Quantum bond vibrations in a C₁₇H₁₅ skeleton with one six-membered ring and one seven-membered ring

In a Su–Schrieffer–Heeger model without Coulomb terms, 17 π electrons in all, each of spin ½, move on 17 carbon atoms, bonded along 1–2–3–4–5–6–7–8–9–10–11–12–13–14–15–16–17–7, 9–15. The one-electron matrix h has −t on each of the 18 bonds, and each t is the coordinate of its own untruncated oscillator, with the potential (t − 1)²/κ and the quantum ω. In units of an unstrained bond's hopping, κ = 0.8 and ω = 0.05. Enclose the ground energy E, counted from the free oscillators' zero-point energy.

Bounds are rounded outwards (lower ones down, upper ones up), and both terms of a bond's energy are rounded so as to lower it. The tables' gaps come from the printed numbers.

At t = 1, det(x + h) = x¹⁷ − 18x¹⁵ + 131x¹³ − 499x¹¹ − 2x¹⁰ + 1073x⁹ + 18x⁸ − 1306x⁷ − 56x⁶ + 850x⁵ + 72x⁴ − 254x³ − 36x² + 23x + 4. The occupied Hückel levels are −2.337, −1.921, −1.714, −1.454, −1.367, −1.077, −0.831, −0.390, 0.187, the last singly, which give −21.995. A Lewis structure that doubles 2–3, 4–5, 6–7, 8–9, 10–11, 12–13, 14–15, 16–17, at t = 1.8, gives E ≤ −8·2.8 = −22.4.

At any geometry the electrons' energy is at least −tr|X|, with X = h − μ, and tr|X| ≤ tr(A + XA⁻¹X)/2 for every matrix A > 0. That is quadratic in the t's, so H lies above a set of softened harmonic oscillators. For μ = 0 and a diagonal A, each atom adds −A/2. A bond gains −ct², with c the mean of 1/A on its two atoms, and its ground energy is −c/(1 − κc) + (ω/2)(√(1 − κc) − 1).
A = 2.3, as in McClelland's bound, gives E ≥ −17·1.15 − 18(0.6667 + 0.0049) = −31.6388. Better, take A = 1.7 on the one atom with one bond, 2.2 on the 13 atoms with two bonds and 2.6 on the three atoms with three bonds:
one bond of type 1–2: c = 195/374, 1 − κc = 109/187, energy −0.8945 − 0.006
nine bonds of type 2–2: c = 5/11, 1 − κc = 7/11, energy −0.7143 − 0.0051
seven bonds of type 2–3: c = 60/143, 1 − κc = 95/143, energy −0.6316 − 0.0047
one bond of type 3–3: c = 5/13, 1 − κc = 9/13, energy −0.5556 − 0.0042
So E ≥ −(1·1.7 + 13·2.2 + 3·2.6)/2 − 1·0.9005 − 9·0.7194 − 7·0.6363 − 1·0.5598 = −31.439.

From above, relaxing the bonds to t = 1 + κp, with p the bond order, moves the levels to −3.41, −2.85, −2.58, −2.17, −2.04, −1.62, −1.31, −0.78, 0.27, at an elastic cost of 5.666. From the unrounded levels, that determinant gives E ≤ −27.586, and mixing in states with one phonon and one electron–hole pair gives E ≤ −27.622 (50 ms). The tables give upper minus lower bound relative to the upper bound's gain over Hückel, here 5.627. The choice A = |X|, with μ at the Fermi level, makes the inequality exact at one geometry, but here μ lies on the half-filled level, so |X| is singular. The first two rows are worked above, and the last bound is a separate certificate with a full matrix A.
A | E ≥ | gap
a number | −31.6388 | 71%
by number of bonds | −31.439 | 68%
optimized (0.5 s) | −27.942 | 5.7%

The optimized A leaves frequencies of 0.06 to 0.82 times ω. Against the determinant it loses 0.356, 49% of that in the potential's minimum and 51% in zero-point energy, while the phonon admixture gains 0.036. Uncertified:
bonds | relaxed t | mean t in the lower bound
1–2 | 1.73 | 1.73
2–3 | 1.31 | 1.32
3–4 | 1.67 | 1.66
4–5 | 1.35 | 1.35
5–6 | 1.65 | 1.65
6–7 | 1.33 | 1.33
7–8 | 1.47 | 1.48
7–17, 15–16 | 1.46 | 1.45
8–9 | 1.53 | 1.51
9–10 | 1.33 | 1.35
9–15 | 1.41 | 1.40
10–11 | 1.61 | 1.58
11–12 | 1.43 | 1.45
12–13 | 1.52 | 1.49
13–14 | 1.53 | 1.54
14–15 | 1.40 | 1.40
16–17 | 1.57 | 1.57

one change | range of relaxed t | E ≥, optimized A | E ≤ | gap
ω = 0.03 | as above | −27.870 | −27.608 | 4.7%
ω = 0.3 | as above | −28.740 | −27.771 | 17%
ω = 0.5 | as above | −29.290 | −27.866 | 24%
ω = 1 | as above | −30.526 | −28.053 | 41%
κ = 0.1 | 1.05 to 1.09 | −22.762 | −22.693 | 9.9%
κ = 0.2 | 1.09 to 1.17 | −23.501 | −23.392 | 7.8%
κ = 0.3 | 1.14 to 1.26 | −24.237 | −24.092 | 6.9%
κ = 1.2 | 1.41 to 2.12 | −30.968 | −30.482 | 5.7%
κ = 1.5 | 1.47 to 2.42 | −33.269 | −32.647 | 5.8%